One- and two-photon Jaynes–Cummings model with a Kerr term: lowest level of a sector

A doublet (σz = ±1, σ₊ = σ₋† = |↑⟩⟨↓|) couples to an untruncated oscillator a. In units of a's quantum,
H = a†a + 2.5σz + 0.05a†²a² + 0.3(a²σ₊ + a†²σ₋) + 0.4(aσ₊ + a†σ₋).
Enclose the lowest energy E among the states that H connects to |1,↓⟩ (one quantum).

Bounds are rounded outwards (lower ones down, upper ones up). Gaps, misses and percentage errors come from the printed numbers.

a²σ₊ annihilates |1,↓⟩, and aσ₊ and a†²σ₋ alternately generate |1,↓⟩, |0,↑⟩, |2,↓⟩, |1,↑⟩, |3,↓⟩, …. In this chain d(n) = ⟨n|H|n⟩ and β(n) = ⟨n−1|H|n⟩², counting sites from 0.
|j+1,↓⟩: d(2j) = (j+1) − 2.5 + 0.05j(j+1) = 0.05j² + 1.05j − 1.5, β(2j) = 0.09j(j+1).
|j,↑⟩: d(2j+1) = 0.05j² + 0.95j + 2.5, β(2j+1) = 0.16(j+1).
Thus d = −1.5, 2.5, −0.4, 3.5, 0.8, 4.6, 2.1, 5.8, … and β = 0, 0.16, 0.18, 0.32, 0.54, 0.48, 1.08, 0.64, ….

For any weight q > 0, a link can lower the energy by at most qψ(n)² + (β/q)ψ(n−1)², by a completed square. So H ≥ diag R, with R(n) = d(n) − q(n) − β(n+1)/q(n+1) and q(0) = 0. The weights q(2j) = 0.3(j+1) and q(2j+1) = 1.25(j+1) give, for n ≥ 1,
R(2j) = 0.05j² + 1.05j − 1.5 − 0.3(j+1) − 0.128 = 0.05j² + 0.75j − 1.928,
R(2j+1) = 0.05j² + 0.95j + 2.5 − 1.25(j+1) − 0.3(j+1) = 0.05j² − 0.6j + 0.95.
So R = −1.628, 0.95, −1.128, 0.4, −0.228, … and E ≥ R(0) = −1.628.

Now keep sites 0 to 3 exact. For the tail, q(2j) = 0.5(j+1) and q(2j+1) = 1.25(j+1) give, for n ≥ 1,
R(2j) = 0.05j² + 1.05j − 1.5 − 0.5(j+1) − 0.128 = 0.05j² + 0.55j − 2.128,
R(2j+1) = 0.05j² + 0.95j + 2.5 − 1.25(j+1) − 0.18(j+1) = 0.05j² − 0.48j + 1.07.
Beyond site 3, R(n) ≥ R(4) = −0.828 ≥ x = −1.5415, so there the pivots of H − x, eliminated inwards by p(n) = d(n) − x − β(n+1)/p(n+1), are at least q(n). From q(4) = 1.5, rounding down:
p(3): 5.0415 − 0.54/1.5 → 4.6815
p(2): 1.1415 − 0.32/4.6815 → 1.0731
p(1): 4.0415 − 0.18/1.0731 → 3.8737
p(0): 0.0415 − 0.16/3.8737 → 0.0001
All are positive, so E ≥ −1.5415. The state ψ = (50, −5, 2) has Σψ² = 2529 and Σdψ² = −3750 + 62.5 − 1.6 = −3689.1, and the links subtract 2(250√0.16 + 10√0.18) ≥ 208.48, so ⟨H⟩ ≤ (−3689.1 − 208.48)/2529 ≤ −1.5411.

The coupling lowers the level by S = d(0) − E ≈ 0.0413. Each row is a separate certificate, whose pivots keep more digits than the worked ones.
last site kept | lower (pivots) | upper (chain cut there) | gap/S | time
1 | −1.5415 | −1.5396 | 0.046 | 3 ms
2 | −1.54142 | −1.54120 | 0.0053 | 3 ms
3 | −1.5413059 | −1.5412978 | 2.0e-4 | 4 ms
4 | −1.54130313 | −1.54130282 | 7.5e-6 | 3 ms
5 | −1.541303022 | −1.541303003 | 4.6e-7 | 3 ms

The bound −1.628 misses by 210% of S, of which 32% is ⟨R⟩ − R(0) and 68% the dropped squares. Uncertified, ⟨a†a⟩ ≈ 0.991 and ⟨σz⟩ ≈ −0.979.

Second-order perturbation theory about site 0 gives −1.5 − 0.16/4 ≈ −1.540000, which is too high by 3.2% of S. Fourth order adds (0.16/4²)(0.16/4 − 0.18/1.1) ≈ −0.001236, and the sum, −1.541236, is too high by 0.16% of S.

With the couplings scaled by λ, new round weights, and the miss and S taken from each row's upper bound:
λ | bound from the least R | E | its miss/S
0.25 | −1.50625 | [−1.50251, −1.50250] | 150%
0.5 | −1.5320 | [−1.5101, −1.5100] | 220%
1.5 | −1.7880 | [−1.5972, −1.5971] | 197%
2 | −2.180 | [−1.686, −1.685] | 268%
3 | −3.700 | [−2.145, −2.144] | 242%